Entropy of a three-state model with exclusions up to second neighbours on the square lattice

Each site of the infinite square lattice is in one of the states a, b, c. Nearest neighbours may not form the pair bc, and diagonal neighbours may not form the pairs ac, bb or cc, in either order. All allowed configurations have weight 1. Bound κ = lim Z^(1/N), where Z sums these weights on a rectangle of N sites with free boundaries. The entropy per site is ln κ.

Bounds are rounded outwards (lower ones down, upper ones up). Gaps and percentages come from the printed numbers.

Let λₙ and μₙ be the growth factors of Z per row on an open strip and on a cylinder, with rows of n sites. Building Z column by column instead uses a matrix S that is symmetric, because the weights are mirror symmetric. Rayleigh's principle for S, with half of a strip as trial vector, gives κ^(n−m) ≥ λₙ/λₘ for odd m < n, and tr Sⁿ gives κⁿ ≤ μₙ for even n (Calkin–Wilf).

Each growth factor is the top eigenvalue of a transfer matrix T. Rows equivalent under spatial symmetry form one class, as do those joined by a slash, which continue alike. Entry (i, j) sums the weights of all rows of class j that can follow one of class i. Rows that are forbidden, or that nothing can follow, are left out.

Strip of 1, on a, b, c: T = [1 1 1; 1 1 0; 1 0 1] has the characteristic factor x² − 2x − 1, so λ₁ = 1 + √2 ≈ 2.4142.
Strip of 2, on aa, ab, ac, bb: T = [1 2 0 1; 1 1 1 0; 0 1 0 0; 1 0 0 0] has the characteristic factor x⁴ − 2x³ − 3x² + 2x + 1, so λ₂ ≈ 2.7746. Closing it changes nothing, so μ₂ = λ₂.
Strip of 3, on aaa, aab, aac, aba, abb, aca, bab, bbb, cac: T = [1 2 0 1 2 0 1 1 0; 1 2 0 0 0 0 1 0 0; 0 0 0 1 1 0 0 0 0; 1 0 2 1 0 0 0 0 1; 1 0 1 0 0 0 0 0 0; 0 0 0 0 0 0 1 0 0; 1 2 0 0 0 1 1 0 0; 1 0 0 0 0 0 0 0 0; 0 0 0 1 0 0 0 0 0] maps (45, 33, 7, 18, 12, 8, 35, 10, 4) to (198, 146, 30, 81, 52, 35, 154, 45, 18), so 30/7 ≤ λ₃ ≤ 18/4. Numerically, λ₃ ≈ 4.4106.
Cylinder of 3, on aaa, aab, aac, abb, bbb: T = [1 3 0 3 1; 1 1 0 0 0; 0 0 0 1 0; 1 0 1 0 0; 1 0 0 0 0] has the characteristic factor x⁴ − x³ − 8x² − 2x + 1, so μ₃ ≈ 3.4572.
Strip of 4, on aaaa, aaab, aaac, aaba, aabb, aaca, abab, abba, abbb, acac, baab, baac, babb, bbbb, caac: T = [1 2 0 2 2 0 2 1 2 0 1 0 2 1 0; 1 2 0 1 1 0 1 0 0 0 1 0 1 0 0; 0 0 0 1 0 0 1 1 1 0 0 0 0 0 0; 1 1 1 1 0 0 1 0 0 0 0 1 0 0 0; 1 1 0 0 0 0 0 0 0 0 0 0 0 0 0; 0 0 0 0 0 0 1 0 0 0 0 0 1 0 0; 1 1 1 1 0 1 1 0 0 1 0 1 0 0 0; 1 0 2 0 0 0 0 0 0 0 0 0 0 0 1; 1 0 1 0 0 0 0 0 0 0 0 0 0 0 0; 0 0 0 0 0 0 1 0 0 0 0 0 0 0 0; 1 2 0 0 0 0 0 0 0 0 1 0 0 0 0; 0 0 0 1 0 0 1 0 0 0 0 0 0 0 0; 1 1 0 0 0 1 0 0 0 0 0 0 0 0 0; 1 0 0 0 0 0 0 0 0 0 0 0 0 0 0; 0 0 0 0 0 0 0 1 0 0 0 0 0 0 0] maps (143, 93, 30, 66, 37, 17, 70, 32, 27, 11, 61, 21, 39, 22, 5) to (922, 602, 195, 423, 236, 109, 451, 208, 173, 70, 390, 136, 253, 143, 32), so 70/11 ≤ λ₄ ≤ 143/22. Numerically, λ₄ ≈ 6.4462.
Cylinder of 4, on aaaa, aaab, aaac, aabb/bbbb, abab, abbb, acac: T = [1 4 0 5 2 4 0; 1 2 0 0 1 0 0; 0 0 0 0 1 1 0; 1 0 0 0 0 0 0; 1 2 2 0 1 0 1; 1 0 1 0 0 0 0; 0 0 0 0 1 0 0] maps (54, 23, 7, 10, 27, 11, 5) to (294, 127, 38, 54, 146, 61, 27), so 54/10 ≤ μ₄ ≤ 61/11. Numerically, μ₄ ≈ 5.4619.

Each eigenvalue lies between a Rayleigh quotient and the largest ratio (Tv)ᵢ/vᵢ of a positive vector (Collatz–Wielandt), and what follows uses those enclosures unrounded, or the exact values. The table takes the best m, and gives the least gap so far in ln κ over the entropy, Δ ≈ 0.411 per site.
n | m | κ ≥ | κ ≤ | gap/Δ | time
2 | 1 | 1.1492 | 1.6658 | 90% | <0.01 s
3 | 1 | 1.3516 | – | 51% | <0.01 s
4 | 3 | 1.4615 | 1.5288 | 11% | <0.01 s
5 | 3 | 1.4990 | – | 4.8% | <0.01 s
6 | 3 | 1.4962 | 1.5129 | 2.2% | <0.01 s
7 | 5 | 1.5053 | – | 1.2% | <0.01 s
8 | 5 | 1.5040 | 1.5098 | 0.73% | 0.03 s
9 | 7 | 1.5073 | – | 0.40% | 0.04 s
10 | 7 | 1.5068 | 1.5091 | 0.29% | 0.6 s
11 | 9 | 1.50815 | – | 0.15% | 0.6 s
12 | 9 | 1.50793 | 1.50880 | 0.10% | 7 s

Parity matters here: λ₃/λ₂ = 1.590 exceeds κ. The trial vector may also weight the states a, b, c along each side of the strip: (2, 1, 0) lifts √(λ₃/λ₁) from 1.3516 to 1.4990, and (5, 3, 1) lifts √(λ₅/λ₃) from 1.49903 to 1.50817.

Altogether 1.50817 ≤ κ ≤ 1.50880, so 0.41089 ≤ ln κ ≤ 0.41132. Averaging each interaction independently, like Pauling, gives κ ≈ 3 × (7/9)² × 25/81 = 0.56013, whose logarithm lies 241% of Δ below the lower bound.